Flux 0 or π in the Hubbard model on a chain with triangles, four-rings and four sites per cell

Spin-½ electrons move on an infinite one-dimensional lattice with sites A, B, C and D in each cell. Each cell's bonds, with the far end's cell offset in brackets, are of five types:
  α: A–B, A–D
  β: B–C, C–D
  γ: B–D
  δ: A–B(1), D–A(1)
  ζ: B–D(1)
Coordination numbers are 4 for A, 5 for B and D, and 2 for C.

  H = −Σ_bonds t T_ij + Σ_sites U d_i,

with T_ij = Σ_σ (c†_iσ c_jσ + h.c.), n_i = n_i↑ + n_i↓ and d_i = n_i↑ n_i↓. Here t = 1 and U = 12. In a second model t has the opposite sign on B–D, in every cell. Which has the lower ground-state energy per site e, at n = 1/4, 1/2, 1, 5/4 and 3/2 electrons per site?

Bounds are rounded outwards (lower ones down, upper ones up). Gaps come from the printed numbers.

Only the product of signs around a ring matters. The mean diagonal element of the k-th power of the matrix −t_ij sums closed walks of k steps. For k = 2 to 5 it is 4, −3, 39 and −70 in the first model, and 4, 3, 31 and 40 in the second, so rings of three sites tell them apart.

Lower bounds come from Anderson's argument. In a symmetry-averaged state equivalent terms have equal means, so one cell of H − μ Σ n_i has the same mean as any cluster operator h with the same total coefficient for each type of term. That mean is at least the lowest level of h over all particle numbers, or the sum of these if several clusters share h. The equivalent sites are B ~ D. In the second model the symmetries may change signs of c, so within a type a hopping on a reversed bond counts with a minus sign. The coefficients are optimized on the sites A0 B0 B1 D1 (I) and A0 B0 C0 D0 (II), and then on A0 B0 A1 B1 C1 D1 A2 D2, there with T_ij and S_i·S_j allowed on further pairs (S_i the spin at i), in 8 s a point. Sites are named by position, so B1 is site B of cell 1. Upper bounds are from matrix-product states of bond dimension up to 56. The gap between the two is given relative to the energy that the upper bound gains over uncorrelated sites, filled at random so as to minimize just the on-site terms.

For the first model at n = 1, with sites numbered from 1 as listed, the coefficients on four sites, at μ = 6.19, round to
  h on I = −1.7 T_12 − 0.47 T_34 − 2 T_13 − T_24 + 12.08 d_1 + 12.29 d_2 + 8.35 d_3 − 0.73 d_4 − 6.24 n_1 − 6.3 n_2 − 4.56 n_3 + 0.37 n_4.
  h on II = −0.3(T_12 + T_14)/2 − 2(T_23 + T_34)/2 − 0.53 T_24 − 0.08 d_1 + 4.09(d_2 + d_4)/2 + 12 d_3 + 0.05 n_1 − 1.89(n_2 + n_4)/2 − 6.19 n_3.
With 0, 1, 2, … electrons the lowest levels are about 0.00, −8.60, −15.18, −19.026, −19.028, −19.029, −15.79, −9.66, −1.47 on I; 0.00, −6.58, −8.76, −8.940, −8.937, −8.936, −7.85, −6.22, −0.05 on II. The proved minima give e ≥ [−19.0291 − 8.9401 + 6.19 × 4]/4 ≥ −0.803. A separate certificate, not shown, has less rounded coefficients, and its own minima over all particle numbers give −0.802.

For the second, the coefficients on four sites, at μ = 5.83, round to
  h on I = −1.55 T_12 + 0.32 T_34 − 2 T_13 − T_24 + 12.06 d_1 + 10.28 d_2 + 7.62 d_3 + 0.55 d_4 − 5.89 n_1 − 5.19 n_2 − 3.79 n_3 − 0.31 n_4.
  h on II = −0.45(T_12 + T_14)/2 − 2(T_23 + T_34)/2 + 0.68 T_24 − 0.06 d_1 + 5.55(d_2 + d_4)/2 + 12 d_3 + 0.06 n_1 − 2.37(n_2 + n_4)/2 − 5.83 n_3.
The levels are about 0.00, −7.82, −13.48, −16.87, −17.691, −16.93, −13.49, −7.83, 0.15 on I; 0.00, −6.18, −8.05, −9.079, −9.080, −9.081, −8.35, −5.42, 1.21 on II. The proved minima give e ≥ [−17.6915 − 9.0808 + 5.83 × 4]/4 ≥ −0.864. A separate certificate with less rounded coefficients gives −0.863.

The table's other lower bounds, including all those on 8 sites, come from separate certificates that are not shown. Unless stated otherwise, what follows uses the better lower bound in each row.
n | model | lower bound, 4 sites | lower bound, 8 sites | upper bound | uncorrelated sites | gap
1/4 | first | −1.022 | −0.956 | −0.829 | 0 | 15%
1/4 | second | −0.781 | −0.711 | −0.597 | 0 | 19%
1/2 | first | −1.650 | −1.168 | −1.053 | 0 | 11%
1/2 | second | −1.284 | −1.023 | −0.883 | 0 | 16%
1 | first | −0.802 | −0.439 | −0.318 | 0 | 38%
1 | second | −0.863 | −0.449 | −0.317 | 0 | 42%
5/4 | first | 1.680 | 1.969 | 2.141 | 3.000 | 20%
5/4 | second | 1.623 | 1.903 | 2.054 | 3.000 | 16%
3/2 | first | 4.681 | 4.892 | 5.084 | 6.000 | 21%
3/2 | second | 4.545 | 4.751 | 4.856 | 6.000 | 9.2%

The second energy minus the first lies, at
  n = 1/4: between −0.711 + 0.829 = 0.118 and −0.597 + 0.956 = 0.359, so the first model is lower.
  n = 1/2: between −1.023 + 1.053 = 0.03 and −0.883 + 1.168 = 0.285, so the first model is lower.
  n = 1: between −0.449 + 0.318 = −0.131 and −0.317 + 0.439 = 0.122, so these bounds do not decide. The trial energies differ by 0.001.
  n = 5/4: between 1.903 − 2.141 = −0.238 and 2.054 − 1.969 = 0.085, so these bounds do not decide. The trial energies differ by −0.087.
  n = 3/2: between 4.751 − 5.084 = −0.333 and 4.856 − 4.892 = −0.036, so the second model is lower.
The 4-site bounds already decide n = 1/4. By continuity the two energies cross between n = 1/2 and 3/2.